A two-dimensional donor with Rashba and Dresselhaus couplings, in a Zeeman field

In effective atomic units, H = ½p² + 2σ_xp_y − σ_yp_x − σ_z − 1/r, with Pauli matrices σ. The Rashba and Dresselhaus constants are 1.5 and 0.5, with x along [110]. Enclose E, the lowest level with J_z = L_z + σ_z/2 ≡ 1/2 mod 2, in the 2D continuum.

Bounds, including intermediate ones, are rounded outwards (lower ones down, upper ones up). Gaps and percentages come from the printed numbers.

Without the attraction, H₀ has the lowest band ½p² − √((2p_y)² + p_x² + 1²). At its minimum the spin makes an angle with the field whose cosine is 0.25, and the energy is E₀ = −2²/2 − 1²/8 = −2.125.

Absorbing the coupling into a matrix gauge field costs at most (1 + 4)/2, so the diamagnetic inequality gives E ≥ −2 − 2.5 − 1 = −5.5. Giving 0.25p² to the attraction puts its lowest level in this sector, n = 1/2, at −2/0.5. Then the band of H₀ − 0.25p² starts at −2²/1 − 0.5·1²/8 = −4.0625. Together, E ≥ −8.063. From above, the trial function e^(−λr) with n, m, spin = 1/2, 0, ↑ has ⟨H⟩ = 0.5λ² − 2λ − 1, and λ = 2 gives E ≤ −3.

To prove E ≥ ε, show that H − ε has no negative eigenvalue. For a share t of the kinetic energy, write H − ε = [t(p² + λ²)/2 − 1/r] + W. The bracket is diagonal in the Sturmians, which are Coulomb functions with the common exponent λ and ⟨1/r⟩ = 1. Its entries are tλn − 1, with n = radial nodes + |m| + ½, so only the first few are negative. If W ≥ 0, then W ≥ WP(PWP)⁻¹PW for any projector P (Aronszajn), and with P on a few Sturmians that leaves a finite matrix. For one function φ, with w = ⟨s, Wφ⟩ on each Sturmian s, the determinant changes sign, so that one negative eigenvalue is lifted, if ⟨φ, Wφ⟩ + Σw²/(tλn − 1) < 0. Sturmians left out of a table have w = 0.

Take t = 0.37, λ = 3.5 and ε = −5.67. Then the band of H₀ − 0.185p² starts at −2²/1.26 − 0.63·1²/8 ≥ −3.25336. That is at least ε + tλ²/2 = −3.40375, so W ≥ 0. For the single Sturmian φ with n, m, spin = 1/2, 0, ↑,
  Wφ = [1.1025/r − 0.455 + 2σ_xp_y − σ_yp_x − σ_z]φ.
The table has each operator's element between s and φ at λ = 1. By scaling, w is their sum with the weights −0.455/3.5 = −0.13, 2, −1 and −1/3.5 ≈ −0.28571, plus 1.1025 for s = φ.
s (n, m, spin) | overlap | σ_xp_y | σ_yp_x | σ_z | w | tλn − 1 | w²/(tλn − 1)
1/2, 0, ↑ | 1/2 | 0 | 0 | 1/2 | 0.89465 | −0.3525 | −2.2706
3/2, 0, ↑ | −1/2 | 0 | 0 | −1/2 | 0.20786 | 0.9425 | 0.045842
3/2, 1, ↓ | 0 | √2/4 | −√2/4 | 0 | 1.0607 | 0.9425 | 1.1937
3/2, −1, ↓ | 0 | −√2/4 | −√2/4 | 0 | −0.35355 | 0.9425 | 0.13262
The last column and ⟨φ, Wφ⟩ = 0.89465 add up to −0.0038 < 0. That lifts the bracket's only negative entry, so E ≥ −5.67.

A mixture φ = Σ c·s does better, at t = 0.35, λ = 3 and ε = −4.89. Then the band of H₀ − 0.175p² starts at −2²/1.3 − 0.65·1²/8 ≥ −3.15818. That covers ε + tλ²/2 = −3.315. With ⟨X⟩ for ⟨s, Xφ⟩ at λ = 3,
  w = ⟨s, Wφ⟩ = 1.95·n·c + 0.39⟨1⟩ + 2⟨σ_xp_y⟩ − ⟨σ_yp_x⟩ − ⟨σ_z⟩.
s (n, m, spin) | c | ⟨1⟩ | ⟨σ_xp_y⟩ | ⟨σ_yp_x⟩ | ⟨σ_z⟩ | w | tλn − 1 | w²/(tλn − 1)
1/2, 0, ↑ | 20 | 3.5000 | −2.1213 | 1.4142 | 3.5000 | 11.708 | −0.475 | −288.58
3/2, 0, ↑ | −1 | −3.83333 | 0 | 0 | −3.83333 | −0.58667 | 0.575 | 0.599
3/2, 1, ↓ | −5 | −2.5000 | 7.0711 | −7.0711 | 2.5000 | 3.1133 | 0.575 | 16.857
3/2, −1, ↓ | 1 | 0.50000 | −7.0711 | −7.0711 | −0.50000 | −3.4511 | 0.575 | 20.713
5/2, 0, ↑ | 0 | 0.33333 | 2.1213 | −1.4142 | 0.33333 | 5.4535 | 1.625 | 18.302
5/2, 1, ↓ | 0 | 1.44338 | −0.612372 | 0.612372 | −1.44338 | 0.16918 | 1.625 | 0.0176
5/2, −1, ↓ | 0 | −0.288675 | 0.612372 | 0.612372 | 0.288675 | 0.21111 | 1.625 | 0.0274
5/2, 2, ↑ | 0 | 0 | −4.3301 | −4.3301 | 0 | −4.3301 | 1.625 | 11.538
5/2, −2, ↑ | 0 | 0 | −0.86603 | 0.86603 | 0 | −2.5981 | 1.625 | 4.1539
Here Σ cw = 215.7 and the last column sums to −216.4. Their total is negative, so E ≥ −4.89.

Now P takes all Sturmians with n ≤ N. The upper bound is Rayleigh–Ritz's in the same shells, with its own λ, and both are checked in interval arithmetic.
N | functions | λ | t | lower | upper | gap/binding | seconds, given λ
1/2 | 1 | 3.5 | 0.37 | −5.67 | −3.0 | 1.0 | 0.009
3/2 | 4 | 3 | 0.35 | −4.82 | −4.44 | 0.15 | 0.009
5/2 | 9 | 3 | 0.34 | −4.703 | −4.627 | 0.030 | 0.009
9/2 | 25 | 3 | 0.34 | −4.67305 | −4.6712 | 7.3e-4 | 0.01
13/2 | 49 | 3 | 0.34 | −4.672415 | −4.672375 | 1.6e-5 | 0.01
19/2 | 100 | 3 | 0.34 | −4.67240123 | −4.67240111 | 4.7e-8 | 0.02
The binding energy obeys 2.54740111 ≤ E₀ − E ≤ 2.54740123, and relative gaps use its lower end. The earlier lower bounds fall short of the best upper one by 32% (diamagnetic inequality), 133% (shared kinetic energy), 39% (one-function projection) and 8.5% (mixture).

Perturbation theory from −2 adds −1 at first order, and −2.5 (|m| = 1) at second order. Its total, −5.500, is below the best lower bound by 32% of the binding energy.

Keeping only the lowest angular momenta, at N = 13/2 and the same λ, with t searched afresh:
max abs(m) | its weight in ψ at N = 19/2 (uncertified) | lower | upper
0 | 0.7516 | −5.54 | −2.9
1 | 0.2146 | −4.762 | −4.53
2 | 0.0295 | −4.690 | −4.648
3 | 0.0038 | −4.6738 | −4.6700
4 | 4.6e-4 | −4.67263 | −4.67200

The best Ritz function's moments (uncertified), with the first trial's in brackets, are ⟨1/r⟩ ≈ 4.61 (4.00), ⟨r⟩ ≈ 0.416 (0.500), ⟨σ_xp_y⟩ ≈ −1.59 (0), ⟨σ_yp_x⟩ ≈ 0.433 (0) and ⟨σ_z⟩ ≈ 0.563 (1.00).

Other levels, bounded the same way:
sector | level | lower | upper | level − E ≥ | ≤
J_z ≡ −1/2 mod 2 | 1 | −3.9689 | −3.9688 | 0.7035 | 0.7037

The sector's lowest level of H + gσ_z is concave in g, and its slope is the mean ⟨σ_z⟩. So the chords between lower bounds at ±g and E ≤ −4.67240111 enclose that mean.
g | lower at g | lower at −g | mean ≥ | ≤
0.3 | −4.51133631 | −4.84860606 | 0.536 | 0.588
0.03 | −4.65558469 | −4.68936909 | 0.5605 | 0.5656
0.003 | −4.67071274 | −4.67409123 | 0.56279 | 0.56338